Ground-state bootstrap of a Fermi–Pasta–Ulam–Tsingou chain with fixed ends

On the whole of ℝ², with ħ = 1, H = 0.5p_x² + 0.25p_y² + V and
  V = −0.5[x² + (y − x)² + y²] + 0.25[x⁴ + (y − x)⁴ + y⁴].
Bound the ground energy E₀ on both sides.

Bounds, including derived ones, are rounded outwards (lower ones down, upper ones up). Widths and growth factors come from the printed numbers, and keep two significant digits.

Expanded, V = 0.5x⁴ − x³y + 1.5x²y² − xy³ + 0.5y⁴ − x² + xy − y². The ground state is invariant under (x, y) → (−x, −y). The partial derivatives of V are
  V_x = 2x³ − 3x²y + 3xy² − y³ − 2x + y
  V_y = −x³ + 3x²y − 3xy² + 2y³ + x − 2y
Stationarity, ⟨[H, O]⟩ = 0, gives
  O = xp_x: ⟨p_x²⟩ = 2⟨x⁴⟩ − 3⟨x³y⟩ + 3⟨x²y²⟩ − ⟨xy³⟩ − 2⟨x²⟩ + ⟨xy⟩
  O = yp_y: ⟨p_y²⟩ = −2⟨x³y⟩ + 6⟨x²y²⟩ − 6⟨xy³⟩ + 4⟨y⁴⟩ + 2⟨xy⟩ − 4⟨y²⟩
  O = 0.5xp_y − yp_x: −0.5⟨x⁴⟩ − 0.5⟨x³y⟩ + 1.5⟨x²y²⟩ − 2⟨xy³⟩ + ⟨y⁴⟩ + 0.5⟨x²⟩ + ⟨xy⟩ − ⟨y²⟩ = 0
So E₀ = ⟨ε⟩, with ε = 1.5x⁴ − 3x³y + 4.5x²y² − 3xy³ + 1.5y⁴ − 2x² + 2xy − 2y².

Every state has ⟨O†O⟩ ≥ 0, and the ground state also has ⟨O†[H, O]⟩ ≥ 0, as O cannot lower its energy. For O = ∂_x + W, with a polynomial W, these are ⟨P⟩ ≥ 0 and ⟨N⟩ ≥ 0, where
  P = xV_x + W² − W_x, N = ½V_xx − 2WV_x + 0.5W_x² + 0.25W_y², and likewise in the other variables, with their own ⟨p²⟩ from above as the first term of P.

From below:
  O = ∂_x + 0.7x − 0.2y: P₁ = 2x⁴ − 3x³y + 3x²y² − xy³ − 1.51x² + 0.72xy + 0.04y² − 0.7
  O = ∂_y − 0.2x + 0.9y: P₂ = −2x³y + 6x²y² − 6xy³ + 4y⁴ + 0.04x² + 1.64xy − 3.19y² − 0.9
  ε − 0.5P₁ − 0.25P₂ = 0.5x⁴ − x³y + 1.5x²y² − xy³ + 0.5y⁴ − 1.255x² + 1.23xy − 1.2225y² + 0.575
This equals −0.24 + vᵀGv, where the positive pivots of G's Gaussian elimination show that it is a sum of squares:
  v = (y², xy, x², 1), G = [0.5, −0.5, 0.49, −0.61125; −0.5, 0.52, −0.5, 0.615; 0.49, −0.5, 0.5, −0.6275; −0.61125, 0.615, −0.6275, 0.815], pivots ≈ 0.50, 0.020, 0.015, 0.019
Hence E₀ ≥ −0.24.

From above:
  O = ∂_x + 2.13x − 0.565y: N₃ = −8.52x⁴ + 15.04x³y − 16.17x²y² + 7.65xy³ − 1.13y⁴ + 11.52x² − 9.52xy + 2.63y² + 1.34825625
  O = ∂_y − 0.565x + 3.13y: N₄ = −1.13x⁴ + 9.65x³y − 22.17x²y² + 21.04xy³ − 12.52y⁴ + 2.63x² − 11.52xy + 15.52y² + 1.6088375
  −ε − 0.23N₃ − 0.16N₄ = 0.6404x⁴ − 2.0032x³y + 2.7663x²y² − 2.1259xy³ + 0.7631y⁴ − 1.0704x² + 2.0328xy − 1.0881y² − 0.5675129375
This equals −1.12 + vᵀGv:
  v = (y², xy, x², 1), G = [0.7631, −1.06295, 0.4, −0.54405; −1.06295, 1.9663, −1.0016, 1.0164; 0.4, −1.0016, 0.6404, −0.5352; −0.54405, 1.0164, −0.5352, 0.5524870625], pivots ≈ 0.76, 0.49, 0.024, 0.019
Hence E₀ ≤ 1.12.

Give weight 1 to x and y and weight 2 to each momentum. Both conditions, for all O up to a total weight, and stationarity, for products of two such O, form a semidefinite program in the moments. Its least and greatest ⟨H⟩ bound E₀, and its duals are checked exactly. The width between the bounds is relative to the zero-point energy, E₀ − min V ≈ 0.720.

constraints | free moments | lower | upper | width | seconds
⟨V⟩ with position moments only | 8 | −0.5001 | none | — | 0.01
weight 2, without ⟨O†[H, O]⟩ ≥ 0 | 7 | −0.197 | none | — | 0.01
weight 2 (8 operators) | 7 | −0.197 | 0.558 | 1.0 | 0.03
weight 3 (16 operators) | 15 | 0.208 | 0.359 | 0.21 | 0.05
weight 4 (30 operators) | 24 | 0.219464 | 0.2262 | 0.0094 | 0.2
weight 5 (50 operators) | 39 | 0.21954782 | 0.219575 | 3.8×10⁻⁵ | 0.8
weight 6 (80 operators) | 55 | 0.219548508 | 0.21954871 | 2.8×10⁻⁷ | 3

Trial states give E₀ ≤ 0.337 (Hartree product) and E₀ ≤ 0.219548521 (44 oscillator states a variable). The bootstrap's upper bound passes the first at weight 4.

With constraints left out at weight 5, each bound's distance from the opposite end of the best interval, [0.219548508, 0.219548521], grows by the factor in brackets:

restriction | lower | upper
no product of two momenta | 0.219472 (×110) | 0.2213 (×66)
no O above weight 2 mixes variables | 0.199 (×29000) | 0.297 (×2900)
⟨O†[H, O]⟩ ≥ 0 only to weight 4, stationarity kept | 0.219464 (×120) | 0.2262 (×250)
⟨O†O⟩ only to weight 4 | 0.2195387 (×14) | 0.2213 (×66)
no O of weight 5 acts on y | 0.219484 (×92) | 0.2222 (×100)

The same constraints bound other means. The further columns are uncertified.

mean of | certified at weight 5 | a loose optimum at weight 2, without ⟨O†[H, O]⟩ ≥ 0 | Hartree product state
x² | [0.58719, 0.58722] | 0.8176 | 0.45
y² | [0.49886, 0.49891] | 0.59 | 0.34
xy | [0.20527, 0.20530] | 0.18 | 0 within 10⁻⁴
x⁴ | [0.87014, 0.87020] | 1.028 | 0.51
p_x² | [0.55175, 0.55179] | 0.33 | 0.59

The loose optimum has ⟨x⁴⟩/⟨x²⟩² = 1.54, while the true ratio is in [2.523, 2.524]. The covariance of x and y is in [0.20527, 0.20530], so they are correlated. O = 0.44x + y − 0.02x³ − 0.02x²y − 0.08xy² has zero mean, ⟨O[H, O]⟩ ≤ 0.2973 and ⟨O²⟩ ≥ 0.6928, so E₁ − E₀ ≤ 0.430 (diagonalization gives 0.422).